Onsager's lower bound for Fm⁷⁺

The fermium ion Fm⁷⁺ has 93 electrons and a fixed nucleus, with H = Σᵢ(−½∇ᵢ² − 100/rᵢ) + W (continuum, nonrelativistic, atomic units), where W sums 1/rᵢⱼ over 4278 pairs. Bound its lowest energy E by replacing W with a one-electron potential.

Bounds are rounded outwards (lower ones down, upper ones up). Gaps and percentages come from the printed numbers.

The Hartree–Fock determinant [Xe] 4f¹⁴ 5d¹⁰ 5f¹⁰ 6s² 6p³ ⁸I° gives E ≤ −31270. Its repulsion, 11355, is a spherical Hartree energy of 11847 less X = 492 for exchange and self-interaction. Dropping W leaves hydrogenic shells with 2, 8, 18, 32 and 33 electrons, so E ≥ −100²(2/2 + 8/8 + 18/18 + 32/32 + 33/50) = −46600.

Smear each electron into a unit cloud ∝ exp(−|x − xᵢ|²/s²). By Newton's theorem two clouds repel by at most 1/rᵢⱼ, and the 93 clouds minus any screening charge σ have positive Coulomb energy, a square that we drop. If σ is a sum of Gaussians with charges q and radii a,

W ≥ Σᵢu(rᵢ) − D,  u(r) = Σq erf(r/√(a² + s²))/r − 1/(√(2π)s),  D = ΣΣqq′/√(π(a² + a′²)).

The electrons are now independent, so E is at least the sum of the 93 lowest levels of −½∇² − 100/r + u, less D. One Gaussian, with q = 71.5, a = 0.2 and s = 0.053, makes u = 71.5 erf(r/√0.042809)/r − 1/(0.053√(2π)) and D = 71.5²/(0.2√(2π)) ≤ 10197.47. Sturm counts bound the levels from below, per electron: 1s² −4618.51, 2s² −879.88, 2p⁶ −876.45, 3s² −228.58, 3p⁶ −222.36, 3d¹⁰ −209.13, 4s² −72.14, 4p⁶ −67.09, 4d¹⁰ −56.26, 5s² −39.60, 4f¹⁴ −38.23, 5p⁶ −37.54, 5d¹⁰ −33.45, 5f¹⁴ −27.19, 6s −26.94, so E ≥ −22829.28 − 10197.47 ≥ −33027.

Mean radii run from 0.015 to 1.5, so let each electron take, at each r, the allowed s that makes u largest. Each row refits the parameters (the first four rows start from the later ones), and its gap is measured from −31270.

Gaussians in σ | total charge | allowed widths | E ≥ | gap | gap/X | seconds
1 | 71.5 | 0.053 | −33027 | 1757 | 3.57 | 0.7
5 | 92.08 | 0.041 | −32326 | 1056 | 2.15 | 0.8
5 | 92.33 | 0.025, 0.089 | −31949 | 679 | 1.38 | 1
5 | 92 | 0.019, 0.051, 0.16 | −31852 | 582 | 1.18 | 1
1 | 70.6 | all | −32716 | 1446 | 2.94 | 0.5
2 | 84.9 | all | −31890 | 620 | 1.26 | 0.7
3 | 90.8 | all | −31769 | 499 | 1.01 | 2
4 | 92 | all | −31751 | 481 | 0.978 | 3
5 | 92.5 | all | −31749 | 479 | 0.974 | 4

Of the first row's gap, more Gaussians alone remove 40%, free widths alone 18%, and both 73%.

With the single width 0.041, (q, a) = (0.78, 0.039), (5, 0.051), (15.7, 0.096), (37.1, 0.25), (33.5, 0.77) gives D ≤ 11204.68 and, per electron, the lower bounds 1s² −4528.16, 2s² −820.61, 2p⁶ −809.02, 3s² −217.81, 3p⁶ −208.00, 3d¹⁰ −185.79, 4s² −65.49, 4p⁶ −60.36, 4d¹⁰ −49.70, 4f¹⁴ −33.96, 5s² −24.32, 5p⁶ −22.16, 5d¹⁰ −18.06, 6s² −14.02, 6p⁶ −13.39, 5f⁷ −13.10, so E ≥ −21121.04 − 11204.68 ≥ −32326.

The last row's (q, a) = (1.6, 0.014), (5.4, 0.039), (14.7, 0.097), (34, 0.24), (36.8, 0.69) gives D ≤ 11842.69 (the unrounded sum of self-energies near 72.9, 298, 889, 1922, 783 and cross terms near 235, 271, 255, 96.3, 857, 852, 324, 2179, 876, 1933). At a few radii, with one term for each Gaussian and the smeared electron's self-energy last, adding the terms as rounded:

r | best s | u(r) | screened charge 100 − ru
0.01 | 0.010 | 94 + 148 + 170 + 160 + 60 − 40 = 592 | 94.1
0.03 | 0.016 | 51 + 123 + 164 + 159 + 60 − 25 = 532 | 84.0
0.1 | 0.035 | 16.0 + 53.6 + 122.0 + 149.7 + 59.7 − 11.4 = 389.6 | 61.0
0.3 | 0.082 | 5.3 + 18.0 + 49.0 + 102.6 + 56.2 − 4.9 = 226.2 | 32.1
1 | 0.29 | 1.60 + 5.40 + 14.70 + 33.99 + 34.64 − 1.38 = 88.95 | 11.1
3 | 1.2 | 0.53 + 1.80 + 4.90 + 11.33 + 12.24 − 0.33 = 30.47 | 8.6

Its lowest levels, beside those of the bare nucleus:

subshell | electrons | −100²/2n² | level ≥ | running sum
1s | 2 | −5000 | −4423.81 | −8847.62
2s | 2 | −1250 | −788.41 | −10424.44
2p | 6 | −1250 | −766.99 | −15026.38
3s | 2 | −556 | −208.26 | −15442.90
3p | 6 | −556 | −197.19 | −16626.04
3d | 10 | −556 | −176.01 | −18386.14
4s | 2 | −313 | −57.96 | −18502.06
4p | 6 | −313 | −52.59 | −18817.60
4d | 10 | −313 | −42.39 | −19241.50
4f | 14 | −313 | −28.01 | −19633.64
5s | 2 | −200 | −15.60 | −19664.84
5p | 6 | −200 | −13.37 | −19745.06
5d | 10 | −200 | −9.33 | −19838.36
6s | 2 | −139 | −5.03 | −19848.42
5f | 13 | −200 | −4.43 | −19906.01

So E ≥ −19906.01 − 11842.69 ≥ −31749, and the gap of 479 is 1.5% of the upper bound's size and 4.2% of the repulsion. Compared with the determinant, the lowest filling has 3 more in 5f, with 3 fewer in 6p. Deleting each Gaussian in turn, without refitting, costs 71, 401, 1383, 2821 and 939.

Evaluating each step in the determinant splits the gap (uncertified):

source | first row | last row
smearing | 687 | 206
square: clouds about their spherical mean | 398 | 267
square: that mean minus σ | 562 | 3
the rest: orbital relaxation, mesh and rounding | 110 | 3

The hole energy, u minus the potential of σ, stands in for exchange. Per electron:

orbital | ⟨r⟩ | s there | exchange | hole energy | ratio
1s | 0.015 | 0.012 | −35.3 | −54.2 | 1.5
2s | 0.063 | 0.025 | −14.9 | −25.8 | 1.7
2p | 0.053 | 0.023 | −14.8 | −28.6 | 1.9
3s | 0.16 | 0.049 | −7.79 | −14.1 | 1.8
3p | 0.15 | 0.047 | −7.66 | −14.8 | 1.9
3d | 0.13 | 0.042 | −7.53 | −15.7 | 2.1
4s | 0.33 | 0.090 | −4.26 | −7.75 | 1.8
4p | 0.33 | 0.090 | −4.10 | −7.89 | 1.9
4d | 0.32 | 0.087 | −3.84 | −7.95 | 2.1
4f | 0.30 | 0.082 | −3.45 | −7.95 | 2.3
5s | 0.66 | 0.19 | −2.06 | −3.90 | 1.9
5p | 0.68 | 0.19 | −1.91 | −3.80 | 2.0
5d | 0.74 | 0.21 | −1.60 | −3.50 | 2.2
5f | 0.93 | 0.26 | −1.14 | −2.77 | 2.4
6s | 1.4 | 0.45 | −0.638 | −1.58 | 2.5
6p | 1.5 | 0.50 | −0.633 | −1.44 | 2.3

Summed over the determinant's electrons, hole energies overshoot exchange by 38, 105, 137, 134, 50 and 4.3 in shells n = 1, 2, 3, 4, 5 and 6. The gap is 114 times the 6p orbital's binding energy, 4.21, far too coarse for ionization energies.